Five strictly correlated electrons in a row of two model atoms

On a continuous line, the density ρ is a sum of normalized peaks, with weights 2.25 for exp(−3|x|) and 2.75 for exp(−2|x − 6|). Pairs at distance d repel with w = exp(−d/2). V is the least mean repulsion of any plan, a joint distribution of the five positions with density ρ.

Bounds on the repulsion are rounded outwards (lower ones down, upper ones up), but the terms of a sum to the nearest. Gaps come from the printed numbers.

Let N(x) be the mean number to the left of x. For falling, convex w, Seidl's plan is optimal (Colombo, De Pascale and Di Marino): draw t uniformly from (0, 1), and put the electrons where N(x) = t, t + 1, t + 2, t + 3 and t + 4. It keeps the count in every interval as steady as whole numbers allow. Here the electrons' territories meet at x = −0.04, 0.50, 5.70 and 6.16.

To bound its energy, cut t into K equal slices. Since w is convex, a pair's mean repulsion in a slice is at least w at its mean distance (Jensen), and at most the chord of w there, drawn across all distances that the positions' ranges allow (w at the least, if they are unbounded). For K = 5, with the chords from unrounded positions:
t | ranges of the positions | mean positions | repulsion ≥ | ≤
0 to 0.2 | −∞ to −0.58, −0.04 to 0.02, 0.50 to 1.04, 5.70 to 5.82, 6.16 to 6.27 | −0.91, −0.01, 0.70, 5.76, 6.21 | 0.638 + 0.447 + 0.036 + 0.028 + 0.701 + 0.056 + 0.045 + 0.080 + 0.064 + 0.799 ≥ 2.89 | 3.18
0.2 to 0.4 | −0.58 to −0.34, 0.02 to 0.09, 1.04 to 4.89, 5.82 to 5.91, 6.27 to 6.41 | −0.45, 0.06, 3.64, 5.86, 6.34 | 0.775 + 0.129 + 0.043 + 0.034 + 0.167 + 0.055 + 0.043 + 0.330 + 0.259 + 0.787 ≥ 2.62 | 3.03
0.4 to 0.6 | −0.34 to −0.21, 0.09 to 0.18, 4.89 to 5.32, 5.91 to 5.99, 6.41 to 6.62 | −0.273, 0.136, 5.134, 5.952, 6.509 | 0.815 + 0.067 + 0.044 + 0.034 + 0.082 + 0.055 + 0.041 + 0.664 + 0.503 + 0.757 ≥ 3.06 | 3.08
0.6 to 0.8 | −0.21 to −0.11, 0.18 to 0.31, 5.32 to 5.54, 5.99 to 6.07, 6.62 to 6.96 | −0.16, 0.24, 5.44, 6.03, 6.77 | 0.819 + 0.061 + 0.045 + 0.031 + 0.074 + 0.055 + 0.038 + 0.745 + 0.514 + 0.691 ≥ 3.07 | 3.09
0.8 to 1 | −0.11 to −0.04, 0.31 to 0.50, 5.54 to 5.70, 6.07 to 6.16, 6.96 to ∞ | −0.08, 0.39, 5.62, 6.11, 7.46 | 0.791 + 0.058 + 0.045 + 0.023 + 0.073 + 0.057 + 0.029 + 0.783 + 0.399 + 0.509 ≥ 2.76 | 3.09

Averaging over the slices, with the last upper bound standing for V in gap/V:
K | V ≥ | V ≤ | gap/V | time
1 | 2.55 | 4.83 | 78% | 0.03 s
2 | 2.72 | 3.58 | 29% | 0.04 s
5 | 2.880 | 3.094 | 7.3% | 0.03 s
20 | 2.9284 | 2.9559 | 0.94% | 0.1 s
100 | 2.9313 | 2.9348 | 0.12% | 0.5 s
500 | 2.93171 | 2.93215 | 0.015% | 2 s

The dual certificate is the Kantorovich potential u, whose slope at x is the leftward force from the other electrons when one is at x. With u(−∞) = 0, uncertified and from unrounded positions:
x | ρ | N(x) | the others | u′ | u
−1 | 0.17 | 0.056 | 0.0, 0.6, 5.7, 6.2 | 0.56 | 1.15
0 | 3.4 | 1.125 | −0.7, 0.7, 5.8, 6.2 | 0.05 | 1.68
1 | 0.17 | 2.194 | −0.6, 0.0, 5.8, 6.3 | −0.45 | 1.28
2 | 0.0093 | 2.248 | −0.5, 0.0, 5.8, 6.3 | −0.20 | 0.96
3 | 0.0072 | 2.253 | −0.5, 0.0, 5.8, 6.3 | 0.02 | 0.87
4 | 0.050 | 2.275 | −0.5, 0.0, 5.9, 6.3 | 0.23 | 0.99
5 | 0.37 | 2.436 | −0.3, 0.1, 5.9, 6.4 | 0.48 | 1.35
6 | 2.7 | 3.625 | −0.2, 0.2, 5.4, 6.6 | −0.05 | 1.77
7 | 0.37 | 4.814 | −0.1, 0.3, 5.6, 6.1 | −0.59 | 1.23
8 | 0.050 | 4.975 | 0.0, 0.5, 5.7, 6.1 | −0.38 | 0.75

Moving the peaks, with their shapes fixed (K = 200):
centres | V ≥ | V ≤
0, 3 | 4.0458 | 4.0473
0, 4.5 | 3.2905 | 3.2919
0, 9 | 2.6817 | 2.6835
0, 12 | 2.6260 | 2.6279